The anatomy of a DQG certificate for nitrosyl chloride (ClNO) with N–Cl at 2.8 Å, (14e, 10o)

The model geometry is Cs, with these bond lengths in Å: N–Cl 1.96; N–O 1.13. Angle: O–N–Cl 114°. From there N–Cl is set to 2.8 Å, the pieces moving rigidly. H is the Coulomb Hamiltonian of 14 electrons in the 10 natural orbitals of a ¹A′ CASSCF/cc-pVDZ solution, with 9 inner orbitals (8 a′, 1 a″) kept full. This finite model is defined by its integrals in double precision, and its lower bounds say nothing about the continuum.

Orbitals (Cs labels; main atomic weights):
1 (a′): mainly s; O 2s 79%, N 2s 16%
2 (a″): Cl 3pπ
3 (a′): on N; N 2s 67%, N 2p 13%
4 (a′): σ(N–O); O 2p 53%, N 2p 43%
5 (a′): in-plane π(N–O); O 2p 65%, N 2p 33%
6 (a″): π(N–O); O 2p 63%, N 2p 36%
7 (a′): σ(N–Cl); Cl 3p 62%, N 2p 24%
8 (a′): σ*(N–Cl); N 2p 42%, Cl 3p 38%
9 (a″): π*(N–O); N 2p 62%, O 2p 36%
10 (a′): σ*(N–O); N 2p 38%, O 2p 27%, N 2s 15%

The determinant Φ with occupations |2222222000⟩ lies at −588.6335 hartree. E is H's lowest singlet eigenvalue, in millihartree (mEh) from there, and −E will be called the correlation energy. Which spin and symmetry blocks of the D, Q and G conditions carry the lower bound, and which squares hold its slack?

Energy bounds are rounded outwards (lower ones down, upper ones up). The gaps and percentages that follow come from the printed numbers, except the channels' shares in Φ and Ψ, which are rounded to add up to 100%.

⟨H⟩ is linear in the one- and two-electron density matrices (the moments), so its minimum under conditions that every state obeys is a lower bound, here certified in interval arithmetic. The minimizing moments are called the optimum. With annihilators a, occupations n = a†a and their total N, ⟨B†B⟩ ≥ 0 for any linear combination B of monomials aa (D), a†a† (Q) or a†a (G). The moments are spin-invariant, and obey the sum rules ⟨X(N − 14)⟩ = ⟨XS_z⟩ = 0 for X = 1 or a†a. So the 14 electrons form 28 singlet and 63 triplet pairs, and the 6 holes 6 and 9. The singlet operators are P(p,q) = (a_p↑a_q↓ + a_q↑a_p↓)/√2, P(p,p) = a_p↑a_p↓ and C(p,q) = (a†_p↑a_q↑ + a†_p↓a_q↓)/√2, and the triplets are represented by R(p,q) = a_p↑a_q↑ and M(p,q) = a†_p↑a_q↓. Each condition thus splits into a singlet and a triplet channel, which are matrices with a row for each operator.

Full CI (2,528 ¹A′ functions) gives a state Ψ with the leading weights |2222222000⟩ 0.756, |2222220200⟩ 0.176, |2222202020⟩ 0.016, |2222112110⟩ 0.013, |2221212011⟩ 0.0074, |2221122101⟩ 0.0043 and occupations 1.998, 1.996, 1.992, 1.976, 1.972, 1.931, 1.625, 0.404, 0.080, 0.026. Ψ proves E ≤ −222.05 and is numerically exact, so a lower bound's gap to that is its own slack. DQG gives E ≥ −238.29 in 1.8 s, a gap of 16.24 mEh, or 7.3% of the correlation energy.

The multipliers found write H − L = Σ w B†B, with L the bound and w ≥ 0 in mEh, up to the sum rules and the spin average. So in Φ the squares add up to −L = 238.29 mEh. These are the largest, with the leading terms of each normalized B (all such details are uncertified).
block | terms of B that annihilate Φ | its other terms | w | ⟨B†B⟩ in Φ | product
G singlet A′ | 0.73 C(4,10) + 0.39 C(6,9) − 0.27 C(5,8) + … | 0.16 C(9,6) + 0.15 C(3,3) − 0.12 C(8,5) − 0.12 C(1,1) + 0.10 C(10,4) + … | 1888 | 0.053 | 100
Q singlet A′ | 0.63 P†(7,7) − 0.62 P†(7,8) − 0.29 P†(2,2) + … | 0.32 P†(8,8) | 469 | 0.10 | 46.9
G singlet A′ | 0.50 C(10,10) + 0.31 C(1,4) + 0.28 C(7,8) + … | 0.42 C(4,4) − 0.35 C(2,2) − 0.22 C(7,7) + 0.15 C(8,7) + 0.09 C(1,1) + … | 775 | 0.021 | 16.3
Q singlet A′ | 0.67 P†(1,1) + 0.60 P†(3,3) − 0.31 P†(1,3) + … | 0.09 P†(9,9) + 0.06 P†(8,8) + 0.04 P†(10,10) | 1045 | 0.013 | 13.6
That is 74% of the sum.

In Ψ they add up to the gap, and the bound would be exact if every B annihilated Ψ. These are the largest there.
block | terms of B that annihilate Φ | its other terms | w | ⟨B†B⟩ in Ψ | product
G singlet A′ | 0.73 C(4,10) + 0.39 C(6,9) − 0.27 C(5,8) + … | 0.16 C(9,6) + 0.15 C(3,3) − 0.12 C(8,5) − 0.12 C(1,1) + 0.10 C(10,4) + … | 1888 | 0.00096 | 1.81
G singlet A′ | 0.50 C(10,10) + 0.31 C(1,4) + 0.28 C(7,8) + … | 0.42 C(4,4) − 0.35 C(2,2) − 0.22 C(7,7) + 0.15 C(8,7) + 0.09 C(1,1) + … | 775 | 0.0012 | 0.930
G singlet A′ | 0.59 C(1,10) − 0.51 C(6,9) + 0.35 C(4,10) + … | −0.13 C(4,4) − 0.09 C(9,6) − 0.08 C(3,3) + 0.07 C(2,2) + 0.07 C(8,5) + … | 557 | 0.0016 | 0.891
G triplet A′ | 0.76 M(4,10) + 0.42 M(1,10) − 0.28 M(3,3) + … | −0.06 M(9,6) − 0.06 M(10,4) + 0.04 M(8,5) − 0.02 M(10,1) + … | 873 | 0.00081 | 0.707
That is 27% of the sum.

Each channel's share of those two sums, over all its squares before rounding, and the bound without it:
channel | rows | in Φ | in Ψ | E ≥ without it | factor on the gap
D singlet | 55 | 2% | 3% | −241.28 | ×1.18
D triplet | 45 | < 1% | < 1% | −238.29 | ×1.00
Q singlet | 55 | 34% | 18% | −310.1 | ×5.42
Q triplet | 45 | 1% | 11% | −263.3 | ×2.54
G singlet | 100 | 59% | 54% | −962 | ×45.6
G triplet | 100 | 4% | 14% | −245.5 | ×1.44

Without the G singlet, the optimum violates G, for example on orbitals 4 [σ(N–O)], 6 [π(N–O)], 9 [π*(N–O)] and 10 [σ*(N–O)]. Take B₁ = a†₉↓a₆↓, B₂ = a†₆↑a₉↑ and B₃ = a†₄↑a₁₀↑.
rounded mean of | Ψ | optimum
B₁†B₁ = n₆↓(1−n₉↓) = n₆↓ − n₆↓n₉↓ | 0.959 | 0.831
B₂†B₂ = (1−n₆↑)n₉↑ = n₉↑ − n₆↑n₉↑ | 0.033 | 0.166
B₃†B₃ = (1−n₄↑)n₁₀↑ = n₁₀↑ − n₄↑n₁₀↑ | 0.011 | 0.156
B₁†B₂ = a†₆↓a₉↓a†₆↑a₉↑ = a†₆↑a†₆↓a₉↓a₉↑ | −0.138 | −0.367
B₁†B₃ = a†₆↓a₉↓a†₄↑a₁₀↑ = −a†₄↑a†₆↓a₁₀↑a₉↓ | −0.054 | −0.358
B₂†B₃ = a†₉↑a₆↑a†₄↑a₁₀↑ = −a†₄↑a†₉↑a₁₀↑a₆↑ | 0.015 | 0.000
For B = B₁ + B₂ + B₃, the last column gives ⟨B†B⟩ = 0.831 + 0.166 + 0.156 − 2×0.367 − 2×0.358 + 2×0.000 = −0.297, against 0.649 in Ψ.

Without the Q singlet, the optimum violates Q, for example on orbital 2 [Cl 3pπ]. For B = a†₂↑a†₂↓, B†B = (1−n₂↑)(1−n₂↓) = 1 − n₂↑ − n₂↓ + n₂↑n₂↓ has the rounded mean 0.000 in Ψ, but −0.057 in that optimum.

Without the Q triplet, the optimum violates Q, for example on orbitals 2 [Cl 3pπ] and 7 [σ(N–Cl)]. For B = a†₂↑a†₇↑, B†B = (1−n₂↑)(1−n₇↑) = 1 − n₂↑ − n₇↑ + n₂↑n₇↑ has the mean 0.001 in Ψ, but −0.016 in that optimum.

Without the G triplet, the optimum violates G, for example on orbital 3 [on N]. For B = a†₃↑a₃↓, B†B = (1−n₃↑)n₃↓ = n₃↓ − n₃↑n₃↓ has the mean 0.001 in Ψ, but −0.004 in that optimum.

Without the D singlet, the optimum violates D, for example on orbitals 7 [σ(N–Cl)], 8 [σ*(N–Cl)] and 9 [π*(N–O)]. Take B₁ = a₇↓a₇↑, B₂ = a₈↓a₈↑ and B₃ = a₉↓a₉↑.
rounded mean of | Ψ | optimum
B₁†B₁ = n₇↑n₇↓ | 0.809 | 0.795
B₂†B₂ = n₈↑n₈↓ | 0.191 | 0.206
B₃†B₃ = n₉↑n₉↓ | 0.025 | 0.025
B₁†B₂ = a†₇↑a†₇↓a₈↓a₈↑ | −0.378 | −0.385
B₁†B₃ = a†₇↑a†₇↓a₉↓a₉↑ | −0.002 | −0.017
B₂†B₃ = a†₈↑a†₈↓a₉↓a₉↑ | 0.003 | −0.032
For B = B₁ + 2B₂ + 2B₃, the last column gives ⟨B†B⟩ = 0.795 + 4×0.206 + 4×0.025 − 4×0.385 − 4×0.017 − 8×0.032 = −0.145, against 0.177 in Ψ.

Dropping a single symmetry block of G gives these lower bounds, and factors on the gap.
symmetry | rows | singlet | triplet
A′ | 58 | −962 (×45.6) | −245.2 (×1.43)
A″ | 42 | −243.1 (×1.30) | −238.37 (×1.00)